The kinetic energy of cyclic H₅⁻ from energy bounds alone

H₅⁻ is a regular 5-gon in the yz plane with a vertex on the z axis. It has H–H = 1.14 Å. Ĥ is the Coulomb Hamiltonian of 6 electrons in 5 orbitals: 1a₁² 2a₁² 1b₂² of Hartree–Fock (RHF) in aug-cc-pVDZ, and the 2 virtual combinations closest to the STO-3G space. Its rounded integrals define a finite-basis problem, not the continuum one. Energies are in mEh, with totals counted from E(RHF) = −2.658 Eh. The Fock levels are 1a₁ −424, 2a₁ −109, 1b₂ −109, 3a₁ 783 and 2b₂ 783. Percentages are uncertified weights of vectors in excitations i → a of the RHF determinant (only the largest are listed).

ψ is the lowest of 28 ¹A₁ states (in C₂v), and A is the kinetic energy, ½Σp² over the 6 active electrons (in Eh). Operators are projected on these states. Enclose ⟨A⟩ in ψ from the concavity of the lowest energy of Ĥ + λA, using a sharp floor under the second level and these trial states, found anew at each λ in fixed orbitals: Ritz vectors in the Hartree–Fock determinant's Krylov spaces. Bounds are rounded outwards. Widths are taken from the printed bounds; other table entries, intermediate steps and diagnostics use unrounded values.

As exceptions, the worked example's bounds on ⟨A⟩, its δ, each λ* and ratios quoted in the text come from the printed numbers. The Ritz bound U is rounded up, and Temple's L down.

Shell by shell, RHF gives 2×0.3449 (1a₁) + 2×0.4801 (2a₁) + 2×0.4801 (1b₂) ≈ 2.610. A's spectrum lies between A₋ = 2.61 and A₊ = 6.89. With ψ as a trial state, the lowest ¹A₁ level of Ĥ + λ(A − 2.61) obeys E₀(λ) ≤ E₀(0) + λ(⟨A⟩ − 2.61). So ⟨A⟩ is enclosed by a Ritz bound U ≥ E₀(0) and Temple's L = E − σ²/(β − E) ≤ E₀(±λ), where E and σ are a trial state's mean energy and spread. β is the second level (at λ = 0, 44% 1b₂ → 2b₂) rounded down, and is proved by an untimed Cholesky factorization after lifting the lowest state. λ is in mEh per Eh.

Krylov 2 (2 functions) has U = −37.55. At λ = 200, L = −29.113 − 43.643²/(739 + 29.113) ≈ −31.60, so ⟨A⟩ ≥ 2.61 + (−31.60 + 37.55)/200 ≈ 2.63. At λ = −100, L = −43.803 − 63.600²/(408 + 43.803) ≈ −52.76, so ⟨A⟩ ≤ 2.61 + (−37.55 + 52.76)/100 ≈ 2.77.
λ | E | σ | β | L | ⟨A⟩
−500 | −116.20 | 151 | −128 | none | –
−200 | −52.40 | 75.1 | 290 | −68.88 | ≤ 2.77
−100 | −43.80 | 63.6 | 408 | −52.76 | ≤ 2.77
−50 | −40.45 | 59.1 | 465 | −47.35 | ≤ 2.81
−20 | −38.66 | 56.6 | 498 | −44.64 | ≤ 2.97
0 | −37.55 | 55.1 | 521 | −43.00 | –
50 | −35.03 | 51.7 | 576 | −39.41 | ≥ 2.57
100 | −32.82 | 48.7 | 631 | −36.39 | ≥ 2.62
200 | −29.11 | 43.6 | 739 | −31.60 | ≥ 2.63
500 | −21.65 | 33.6 | 1055 | −22.70 | ≥ 2.63
1000 | −14.99 | 25.0 | 1570 | −15.39 | ≥ 2.63

Summed over excited states, the uncertified curvature −E₀″(0) is χ = 2×0.0579²/1222 (50% 2a₁ 1b₂ → 3a₁ 2b₂) + 2×0.328²/1326 (27% 2a₁ 1b₂ → 3a₁ 2b₂) + 2×0.0763²/1862 (23% 1a₁ 2a₁ 1b₂ → 3a₁² 2b₂) + … ≈ 0.000177. If the uncertainty δ = U − L(0) = 5.45 and χ stayed constant, ±λ would give a width of 2δ/λ + χλ, which is least, 0.088, at λ* = √(10.90/0.000177) ≈ 250. At the two best λ, though, E − L is 2.5 and 9.0. Of the actual 0.14, rounding aside, about 64% comes from the errors of L, 20% from curvature and the rest from the error of U. Upper bounds E cannot replace L: doing so at λ = ±20 would claim [2.6625, 2.6654], and miss the true 2.6691.

For each trial space, trying round λ in a range set by λ*, the excitation gap and A's spread, and with the width in units of 0.0587, the distance from RHF's 2.6104 to the uncertified true 2.6691:
trial | dimension | ms each | δ | λ* | best λ tried | lower | upper | width
RHF | 1 | <0.1 | 100 | 1100 | 2000, −200 | A₋ | 3.53 | 16
Krylov 2 | 2 | 0.3 | 5.5 | 250 | 200, −100 | 2.63 | 2.77 | 2.4
Krylov 4 | 4 | 0.5 | 0.0040 | 6.7 | ±5 | 2.6679 | 2.6704 | 0.043

From Krylov 2 to Krylov 4, δ shrinks 1400-fold and the width 56-fold. The RHF value, 2.61035, is first excluded by Krylov 2, and Krylov 4 proves that correlation in this space raises ⟨A⟩ by 0.0575 to 0.0601 Eh. The largest changes of occupation from RHF are 1a₁ −0.013, 2a₁ −0.022, 1b₂ −0.022, 3a₁ +0.028 and 2b₂ +0.028 (uncertified).

Varying H–H, with new orbitals but λ kept near its best value above, Krylov 4 gives:
H–H | RHF value | β − U | δ | λ | lower | upper
1.00 Å | 2.896 | 698 | 0.0026 | ±5 | 2.9425 | 2.9443
1.14 Å | 2.61 | 560 | 0.0040 | ±5 | 2.6679 | 2.6704
1.30 Å | 2.365 | 441 | 0.0065 | ±10 | 2.4385 | 2.4423
1.50 Å | 2.148 | 330 | 0.0099 | ±10 | 2.2465 | 2.2521
1.80 Å | 1.947 | 214 | 0.018 | ±10 | 2.0957 | 2.1051

So ⟨A⟩ falls at each step from 1.00 Å to 1.80 Å.